A Peierls distortion of the Hubbard model on the ladder with decorated rungs at n = 1

Spin-½ electrons move on an infinite one-dimensional lattice with sites A, B, C, D, E and F in each cell. Each cell's bonds, with the far end's cell offset in brackets, are of two types:
  α (legs): A–D, C–F, D–A(1), F–C(1)
  β (rungs): A–B, B–C, D–E, E–F
Coordination numbers are 3 for A, C, D and F, and 2 for B and E.

  H = −Σ_bonds t T_ij + Σ_sites (U/2) q_i²,

with T_ij = Σ_σ (c†_iσ c_jσ + h.c.) and q_i = n_i − 1. Here t = 1 and U = 6. There is n = 1 electron per site, and e is the ground-state energy per site. A static distortion multiplies t by 1 + u on A–D and C–F, and by 1 − u on D–A(1) and F–C(1), at an elastic cost Ku² per site, with |u| ≤ 1. For which K does the minimum of Φ = e(u) + Ku² provably lie at u ≠ 0, and where?

Bounds on e, Φ and |u| are rounded outwards (lower ones down, upper ones up), and the limits on K down. Gaps come from the printed numbers.

Lower bounds come from Anderson's argument. In a symmetry-averaged state equivalent terms have equal means, so one cell of H has the same mean as any cluster operator h with the same total coefficient for each type of term. That mean is at least the lowest level of h over all particle numbers. The equivalent sites are A ~ C ~ D ~ F and B ~ E. At u ≠ 0 only the symmetries that keep the distortion count, so some types split. The coefficients are optimized on the sites A0 D0 E0 A1, and then on A0 B0 C0 D0 E0 F0 A1 C1, there with T_ij and S_i·S_j allowed on further pairs (S_i the spin at i), in 5 s a point. Sites are named by position, so B1 is site B of cell 1. Upper bounds are from matrix-product states of bond dimension up to 56. The gap between the two is given relative to the energy 0.5169 that the undistorted trial state gains over uncorrelated sites, filled at random so as to minimize just the on-site terms. These have energy 0.

At u = 0, with sites numbered from 1 as listed, the coefficients on four sites round to
  h = −4(T_12 + T_24)/2 − 4 T_23 + 12 q_2² + 6 q_3².
With 0, 1, 2, … electrons the lowest levels are about 18.00, 3.55, −3.85, −4.184, −4.184, −4.184, −3.85, 3.55, 18.00. The proved minimum gives e ≥ −4.1840/6 ≥ −0.6974.

At u = 0.5, the coefficients on four sites round to
  h = −3 T_12 − T_24 − 4 T_23 + 12 q_2² + 6 q_3².
The levels are about 18.00, 3.44, −4.04, −4.530, −4.530, −4.530, −4.04, 3.44, 18.00. The proved minimum gives e ≥ −4.5299/6 ≥ −0.7550.

The table's other lower bounds, including all those on 8 sites, come from separate certificates that are not shown. Unless stated otherwise, what follows uses the better lower bound in each row.
u | lower bound, 4 sites | lower bound, 8 sites | upper bound | gap
0 | −0.6974 | −0.5768 | −0.5169 | 12%
0.1 | −0.6997 | −0.5777 | – | –
0.2 | −0.7065 | −0.5827 | −0.5424 | 7.8%
0.3 | −0.7180 | −0.5945 | −0.5635 | 6.0%
0.4 | −0.7341 | −0.6129 | −0.5915 | 4.1%
0.5 | −0.7550 | −0.6373 | −0.6234 | 2.7%
0.6 | −0.7807 | −0.6670 | −0.6585 | 1.6%
0.8 | −0.8463 | −0.7403 | −0.7382 | 0.41%
1 | −0.9281 | −0.8293 | – | –

The lattice distorts if some trial state has Φ below the lower bound at u = 0:
  u = 0.2: −0.5424 is too high
  u = 0.3: −0.5635 is too high
  u = 0.4: (−0.5768 + 0.5915)/0.4² proves it for K < 0.091
  u = 0.5: (−0.5768 + 0.6234)/0.5² proves it for K < 0.186
  u = 0.6: (−0.5768 + 0.6585)/0.6² proves it for K < 0.226
  u = 0.8: (−0.5768 + 0.7382)/0.8² proves it for K < 0.252
So u ≠ 0 for every K < 0.252. The bound from four sites would reach K < 0.063. If the trial energy at u = 0 were exact, the limit would be 0.637.

A symmetry reverses u, and e is concave in u since H is linear in it. So between grid points e lies above the chords of the lower bounds. At K = 0.2 the best trial state has Φ ≤ −0.7382 + 0.2 × 0.8² ≤ −0.6102.
range of u | slope of the chord | Φ is at least | verdict
0 to 0.1 | −0.009 | −0.5770 | excluded
0.1 to 0.2 | −0.05 | −0.5759 | excluded
0.2 to 0.3 | −0.118 | −0.5766 | excluded
0.3 to 0.4 | −0.184 | −0.5809 | excluded
0.4 to 0.5 | −0.244 | −0.5873 | excluded
0.5 to 0.6 | −0.297 | −0.5950 | excluded
0.6 to 0.8 | −0.3665 | −0.6123 | possible
0.8 to 1 | −0.445 | −0.6293 | possible
Solving for the crossings, and rounding outwards, leaves 0.76 ≤ |u| ≤ 1.

At K = 0.14, u = 0.8 gives Φ ≤ −0.6486, which leaves 0.78 ≤ |u| ≤ 1. At K = 0.4, u = 0.3 gives Φ ≤ −0.5275, which leaves |u| ≤ 0.58. At K = 1, u = 0 gives Φ ≤ −0.5169, which leaves |u| ≤ 0.28.